He⁺ beside a point charge of −1 at a separation of 1.5, lowest π state: a lower bound from the local energy, built term by term

An electron moves around two fixed point charges on the z axis: A, of charge 2, at z = −0.75, and B, of charge −1, at z = 0.75. Its distances are a from A and b from B. E is the lowest level with angular momentum 1 about the z axis. In atomic units, without the constant Coulomb energy between A and B,
  H = −∇²/2 + V, with V = 1/b − 2/a.
A large variational calculation gives E ≈ −0.161235 (computed), and the continuum for this symmetry starts at 0. The task is to prove a lower bound without a basis set.

The configurations are |a − b| ≤ 1.5 ≤ a + b. Let c = (a² + b² − 2.25)/(2ab), the cosine of the angle between the directions to A and B. The lowest state is unique and has no nodes beyond those that its symmetry forces, so it is χ times a function of a and b, where χ = x + iy. As ∇²χ = 0, ∇²(χf) = χΔf, where Δf = ∇²f + 2∇χ·∇f/χ. Then
  |∇a|² = 1, |∇b|² = 1, ∇a·∇b = c, Δa = 4/a, Δb = 4/b.

The local energy of φ = χ exp(−S) is
  W = Hφ/φ = V + ΔS/2 − |∇S|²/2.
For any state ψ of this form, integration by parts gives ⟨ψ|H − W|ψ⟩ = ∫|∇ψ − ψ∇φ/φ|²/2 ≥ 0, so E ≥ inf W (Barta's inequality). Here S must be finite inside the region. It may have cusps, but no kink across a surface, which would add a delta function to W. W is concave in the coefficients of S, so optimizing them is a convex problem with one constraint for each configuration, and only a few constraints are active. Adding a multiple of f to S changes W at the rate Δf/2 − ∇S·∇f. It can raise the best bound by at most its coefficient times the sum of these rates, weighted by the active constraints' Lagrange multipliers. Limits are for ε → 0⁺. Where W diverges, the constraint is that its leading coefficient is not negative, and the rates are those of that coefficient. The rates use the printed coefficients. Multipliers and optimized values are only computed. The multipliers add up to 1, apart from those where W diverges, and negligible ones are left out. “Proved” means that W ≥ the bound, with its denominators cleared, was verified rigorously for all configurations by Bernstein subdivision. Proved bounds are rounded down, and the gaps and their percentages come from the bounds and E as printed.

Start with S = αa + βb, for which
  W = 2(α − 1)/a + (2β + 1)/b − α²/2 − β²/2 − αβc.
With β = −0.3 and α = 1.06, E ≥ −0.289 is proved, which leaves a gap of 0.13 to the computed E.
At the optimum, the active constraints are:
  (1) a = 1/ε + 1.5, b = 1/ε (far away, on the axis, on the side of B): W → −α²/2 − αβ − β²/2, multiplier 0.81
  (2) a = 0.44, b = 1.06 (between A and B, on the side of A): W = −α²/2 + αβ − β²/2 + 50α/11 + 100β/53 − 2100/583, multiplier 0.19
Constraint (2) lies on a = 0.75 + 0.5ℓ, b = 0.75 − 0.5ℓ for some ℓ, where
  W = −(α − β)²/2 + 8(α − 1)/(3 + 2ℓ) + 4(2β + 1)/(3 − 2ℓ).

Each new term comes from a scan of simple ones, with constants sized from the variational wave function. Every candidate in turn is added, with all the coefficients roughly optimized, and one is picked by how much of the gap it closes, with a penalty for a long Δf. The other candidates shown are sampled afterwards, favouring those that gain, but leaving out any that beat it or nearly tie. Pairs of the candidates shown are tried too, though some may be skipped. A pair is kept only if it looks clearly better than those tried that include the term picked and have no tiny coefficient. The search also tries dropping a term that it added earlier, or changing any constant in it. These tries are reported only when they are adopted.

Round 1. About 55 candidates are tried for a term γf, including these:
  f = (a − b)⁴, Δf = 16(a − b)³/a − 16(a − b)³/b + 24(1 − c)(a − b)².
  f = (a − b)²/(2 + (a − b)²), Δf = (18 − 67a² + 134ab − 67b² − 4a⁴ + 16a³b − 24a²b² + 16ab³ − 4b⁴)/(ab(2 + a² − 2ab + b²)³).
  f = ln(10 + b²), Δf = 10/(10 + b²) − 4b²/(10 + b²)².
  f = a/(2 + b), Δf = 4/(a(2 + b)) − 4a/(b(2 + b)²) − 2c/(2 + b)² + 2a/(2 + b)³.
  f = b²/(2 + b), Δf = 10/(2 + b) − 8b/(2 + b)² + 2b²/(2 + b)³.
  f = ln(2 + (a − b)²), Δf = 8(a − b)/(a(2 + (a − b)²)) − 8(a − b)/(b(2 + (a − b)²)) + 4(1 − c)/(2 + (a − b)²) + 8(a − b)²(c − 1)/(2 + (a − b)²)².
  f = ln(1 + a), Δf = 4/(a(1 + a)) − 1/(1 + a)².
With all the coefficients optimized again:
  f | rates at (1), (2) | weighted sum | best γ | bound
  (a − b)⁴ | 0, 9.3 | 1.8 | 0.0026 | −0.282
  (a − b)²/(2 + (a − b)²) | 0, 0.53 | 0.10 | 0.073 | −0.280
  ln(10 + b²) | 0, 0.69 | 0.13 | 0.54 | −0.241
  a/(2 + b) | 0, 1.0 | 0.19 | 0.67 | −0.168
  b²/(2 + b) | −0.76, 2.0 | −0.24 | −0.59 | −0.175
  ln(2 + (a − b)²) | 0, 1.2 | 0.23 | 0.069 | −0.273
  ln(1 + a) | 0, 2.0 | 0.38 | 0.45 | −0.177
Keep a/(2 + b), so that S = αa + βb + γa/(2 + b).
With γ = 0.68, β = −0.245 and α = 0.825, E ≥ −0.1683 is proved, which leaves a gap of 0.0071.
At the optimum, the active constraints are:
  (1) a = 2.22, b = 3.03 (on the side of A): multiplier 0.69
  (2) a = 1/ε, b = 1/ε + 1.5 (far away, on the axis, on the side of A): W → −α²/2 − αβ − β²/2, multiplier 0.3
  (3) a = 0.55, b = 0.95 (between A and B, on the side of A): multiplier 0.01
  (4) a = 1.5 + ε, b = ε (at B): εW → 2β − 3γ/4 + 1, multiplier 0.024

Round 2. About 50 candidates are tried for a term δf, including these:
  f = ln(50 + a²), Δf = 10/(50 + a²) − 4a²/(50 + a²)².
  f = 1/(a² + b²), Δf = −2(9 + 2a² + 2b²)/(a² + b²)³.
  f = b²/(10 + b), Δf = 10/(10 + b) − 8b/(10 + b)² + 2b²/(10 + b)³.
  f = a/(10 + b), Δf = 4/(a(10 + b)) − 4a/(b(10 + b)²) − 2c/(10 + b)² + 2a/(10 + b)³.
  f = ln(10 + a), Δf = 4/(a(10 + a)) − 1/(10 + a)².
With all the coefficients optimized again:
  f | rates at (1), (2), (3), (4) | weighted sum | best δ | bound
  ln(50 + a²) | 0.032, 0, 0.070, 0 | 0.023 | 0.067 | −0.1668
  1/(a² + b²) | 0.019, 0, −7.3, 0 | −0.060 | no gain (meaning under about 1% of what is left to gain)
  b²/(10 + b) | 0.094, −0.58, 0.65, 0 | −0.10 | −0.023 | −0.1672
  a/(10 + b) | 0.010, 0, 0.20, −0.03 | 0.0082 | 0.17 | −0.1673
  ln(10 + a) | 0.014, 0, 0.21, 0 | 0.012 | 0.12 | −0.1673
Keep ln(50 + a²), so that S = αa + βb + γa/(2 + b) + δ ln(50 + a²).
With δ = 0.07, γ = 0.677, β = −0.246 and α = 0.824, E ≥ −0.1672 is proved, which leaves a gap of 0.0060.
At the optimum, the active constraints are:
  (1) a = 3.01, b = 3.98 (on the side of A): multiplier 0.7
  (2) a = 6.7, b = 8.2 (on the axis, on the side of A): multiplier 0.26
  (3) a = 0.52, b = 0.98 (between A and B, on the side of A): multiplier 0.03
  (4) a = 1/ε, b = 1/ε + 1.5 (far away, on the axis, on the side of A): W → −α²/2 − αβ − β²/2, multiplier 0.01
  (5) a = 1.5 + ε, b = ε (at B): εW → 2β − 3γ/4 + 1, multiplier 0.026
Constraint (2) lies on a = b − 1.5, where
  W = (2β + 1)/b + 4γ/((2 + b)(2b − 3)) − γ(2b − 3)/(b(2 + b)²) − γ/(2 + b)² + γ(2b − 3)/(2(2 + b)³) + 20δ/(209 − 12b + 4b²) − 8δ(2b − 3)²/(209 − 12b + 4b²)² + 4(α − 1)/(2b − 3) − (α + β + γ/(2 + b) − 0.5γ(2b − 3)/(2 + b)² + 4δ(2b − 3)/(209 − 12b + 4b²))²/2.

Round 3. About 50 candidates are tried for a term ηf, including these:
  f = (a − b)⁴.
  f = ln(a + b), Δf = 4/(a(a + b)) + 4/(b(a + b)) − 2(1 + c)/(a + b)².
  f = b²/(50 + b²), Δf = 10/(50 + b²) − 18b²/(50 + b²)² + 8b⁴/(50 + b²)³.
  f = ln(50 + ab), Δf = 4a/(b(50 + ab)) + 4b/(a(50 + ab)) + 2c/(50 + ab) − a²/(50 + ab)² − b²/(50 + ab)² − 2abc/(50 + ab)².
  f = b²/(10 + b).
  f = b²/(5 + b), Δf = 10/(5 + b) − 8b/(5 + b)² + 2b²/(5 + b)³.
  f = b/(5 + a), Δf = 4/(b(5 + a)) − 4b/(a(5 + a)²) − 2c/(5 + a)² + 2b/(5 + a)³.
With all the coefficients optimized again:
  f | rates at (1), (2), (3), (4), (5) | weighted sum | best η | bound
  (a − b)⁴ | 0.27, −0.74, 5.4, 0, −27 | −0.54 | −0.00085 | −0.1666
  ln(a + b) | −0.051, −0.055, 3.9, 0, 1.3 | 0.10 | 0.011 | −0.1662
  b²/(50 + b²) | −0.0076, −0.027, 0.15, 0, 0 | −0.0078 | −0.020 | −0.1667
  ln(50 + ab) | 0.0052, −0.048, 0.064, 0, 0.06 | −0.0054 | −0.17 | −0.1664
  b²/(10 + b) | −0.0060, −0.24, 0.65, −0.58, 0 | −0.053 | −0.092 | −0.1654
  b²/(5 + b) | −0.026, −0.30, 1.1, −0.58, 0 | −0.069 | −0.10 | −0.1656
  b/(5 + a) | −0.018, −0.015, 0.57, 0, 0.31 | 0.0087 | 0.49 | −0.1649
Keep b/(5 + a), so that S = αa + βb + γa/(2 + b) + δ ln(50 + a²) + ηb/(5 + a).
With η = 0.5, δ = 0.4, γ = 0.6, β = −0.344 and α = 0.859, E ≥ −0.1651 is proved, which leaves a gap of 0.0039.
At the optimum, the active constraints are:
  (1) a = 2.19, b = 2.72 (on the side of A): multiplier 0.53
  (2) a = 5.7, b = 6.4 (on the side of A): multiplier 0.47
  (3) a = ε, b = 1.5 + ε (at A): εW → 2α + 4γ/7 − 3η/25 − 2, multiplier 0.011
  (4) a = 1.5 + ε, b = ε (at B): εW → 2β − 3γ/4 + 4η/13 + 1, multiplier 0.00072

Round 4. About 45 candidates are tried for a term ζf, including these:
  f = (a − b)³, Δf = −12a²/b + 48a + 12b²/a − 48b − 12ac + 12bc.
  f = (a − b)⁴.
  f = (a − b)², Δf = 20 − 8a/b − 8b/a − 4c.
  f = ln(50 + b²), Δf = 10/(50 + b²) − 4b²/(50 + b²)².
With all the coefficients optimized again:
  f | rates at (1), (2), (3), (4) | weighted sum | best ζ | bound
  (a − b)³ | −0.56, −0.091, 14, −14 | −0.20 | −0.0021 | −0.1646
  (a − b)⁴ | 0.58, 0.13, −27, −27 | 0.052 | no gain
  (a − b)² | 0.37, 0.039, −6, −6 | 0.14 | 0.0040 | −0.1644
  ln(50 + b²) | 0.036, −0.038, 0, 0 | 0.0012 | 0.22 | −0.1647
Some of their pairs, including the one that looked best, as ζf + κg:
  f | g | best ζ, κ | bound
  (a − b)³ | ln(50 + b²) | −0.0016, 0.057 | −0.1646
  (a − b)² | ln(50 + b²) | 0.0060, −0.12 | −0.1643
  (a − b)³ | (a − b)⁴ | −0.0085, −0.0045 | −0.1640
Keep (a − b)³ and (a − b)⁴, so that S = αa + βb + γa/(2 + b) + δ ln(50 + a²) + ηb/(5 + a) + ζ(a − b)³ + κ(a − b)⁴.
With κ = −0.005, ζ = −0.009, η = 0.7, δ = 0.6, γ = 0.71, β = −0.368 and α = 0.838, E ≥ −0.1641 is proved, which leaves a gap of 0.0029.

In all, S = 0.838a − 0.368b + 0.71a/(2 + b) + 0.6 ln(50 + a²) + 0.7b/(5 + a) − 0.009(a − b)³ − 0.005(a − b)⁴
gives E ≥ −0.1641. The gap is 2.2% of the first one, and 1.8% of the binding energy. Optimized, all the terms give −0.1640, and leaving out one that was added earlier would give:
  without a/(2 + b): −0.1701
  without ln(50 + a²): −0.1659
  without b/(5 + a): −0.1661
  without (a − b)³: −0.1649